Si–D stretches of (difluoromethyl)silane, deuterated, with 2 quanta

In (difluoromethyl)silane (SMILES FC(F)[SiH3]), take 3 Si–D bonds that share their Si atom (with D in place of H), namely those of the SiD₃ group, and no other motion. With Δrᵢ a bond's extension and Morse parameters a = (1.45, 1.46, 1.46) Å⁻¹, let xᵢ = aᵢΔrᵢ ∈ ℝ, pᵢ = −i∂/∂xᵢ and yᵢ = 1 − exp(−xᵢ). Masses, angles and B3LYP/def2-SVP force constants, rounded, give in cm⁻¹

H = 18.9p₁² + 19.1(p₂² + p₃²) − 0.9(p₁p₂ + p₁p₃) − 0.88p₂p₃ + 35100y₁² + 34200(y₂² + y₃²) + 530(y₁y₂ + y₁y₃) + 570y₂y₃.

With eigenvalues E₀ ≤ E₁ ≤ … counted by multiplicity, enclose the cluster E₄ to E₉, in which the bonds share 2 quanta. All claims are about this model, not about experiment.

Bounds, including derived ones and the highest Ritz value, are rounded outwards (lower ones down, upper ones up), and the fraction paid for each cross term is rounded up. Percentages come from the printed numbers.

Uncoupled, the Morse levels are 1628.975(v + ½) − 18.9(v + ½)² for bond 1 and 1616.441(v + ½) − 19.1(v + ½)² for bonds 2, 3. In products of those states the cluster's diagonal energies are 5562.0 for |200⟩; 5587.2 for |110⟩, |101⟩; 5535.8 for |020⟩, |002⟩; 5574.3 for |011⟩. Moving one quantum gives elements such as ⟨200|H|110⟩ = −17.4, ⟨110|H|101⟩ = −11.5, ⟨110|H|011⟩ = −12.6 and ⟨020|H|011⟩ = −15.9; for harmonic bonds 1 and 2 with a single quantum it would be −0.45·42.70 + 265/42.70 = −13.0, where 42.70 is the geometric mean of √(35100/18.9) and √(34200/19.1). The eigenvalues of this block are the usual local-mode estimate, and are not bounds.

To count levels, pay for each cross term out of its two squares (2|ab| ≤ a² + b²). That leaves 0.952 of the pᵢ² terms and (0.984, 0.983, 0.983) of the yᵢ² terms, so H is at least a sum of Morse oscillators with levels 1576.633(v + ½) − 17.9928(v + ½)² for bond 1 and 1563.706(v + ½) − 18.1832(v + ½)² for bonds 2, 3. It gives E₄ ≥ 5356.7, which is 155 too low. But it has just 10 states with at most 2 quanta, and the lowest of the others, |003⟩, proves E₁₀ ≥ 6811.3.

That is 1208 above the highest Ritz value in those 10 products, 5603.18, so Temple's inequality, with that Ritz vector's variance, gives E₉ ≥ 5600.42. For the other levels it would divide by spacings inside the cluster. Lehmann's method needs only the outer gap: if (H − λ)(H − 6811.3) is negative on a j-dimensional space, then E_(10−j) > λ. The table gives the distance between Lehmann's and Ritz's bounds before rounding (but with their floating-point margins), for three levels and for the widest in the cluster, which is also given relative to the cluster's spread of 90.4.

quanta in the basis | functions | E₀ | E₄ | E₉ | widest | widest/spread | time
≤ 2 | 10 | 0.021 | 5.4 | 2.7 | 5.4 | 6.0% | 50 ms
≤ 4 | 35 | 7.1×10⁻⁵ | 0.45 | 0.19 | 0.45 | 0.50% | 60 ms
≤ 6 | 84 | 4.7×10⁻⁷ | 0.0017 | 0.0013 | 0.0017 | 0.0019% | 200 ms
≤ 8 | 165 | 1.1×10⁻⁷ | 1.7×10⁻⁵ | 1.1×10⁻⁵ | 1.7×10⁻⁵ | 1.9×10⁻⁵% | 400 ms

The best enclosures are 2416.28187 ≤ E₀ ≤ 2416.28188 and the following. The last column is the Ritz state's weight on products with all quanta in one bond, uncertified.

level | enclosure | block's eigenvalue | which is | weight
E₄ | [5511.74736, 5511.74739] | 5513.79 | too high | 0.64
E₅ | [5530.01054, 5530.01056] | 5531.51 | too high | 0.94
E₆ | [5547.76372, 5547.76375] | 5549.36 | too high | 0.82
E₇ | [5581.02225, 5581.02228] | 5582.10 | too high | 0.32
E₈ | [5601.24883, 5601.24886] | 5602.26 | too high | 0.22
E₉ | [5602.11360, 5602.11362] | 5603.17 | too high | 0.06

The same calculation encloses the lower clusters. The lowest 3 levels of a cluster span [43.666, 43.667] with 1 quantum and [36.016, 36.017] with 2. So for these Si–D bonds the span provably shrinks from 1 to 2 quanta.

Gaps and ratios use the printed bounds unless stated. Intermediate decimals and uncertified values are each rounded from full precision.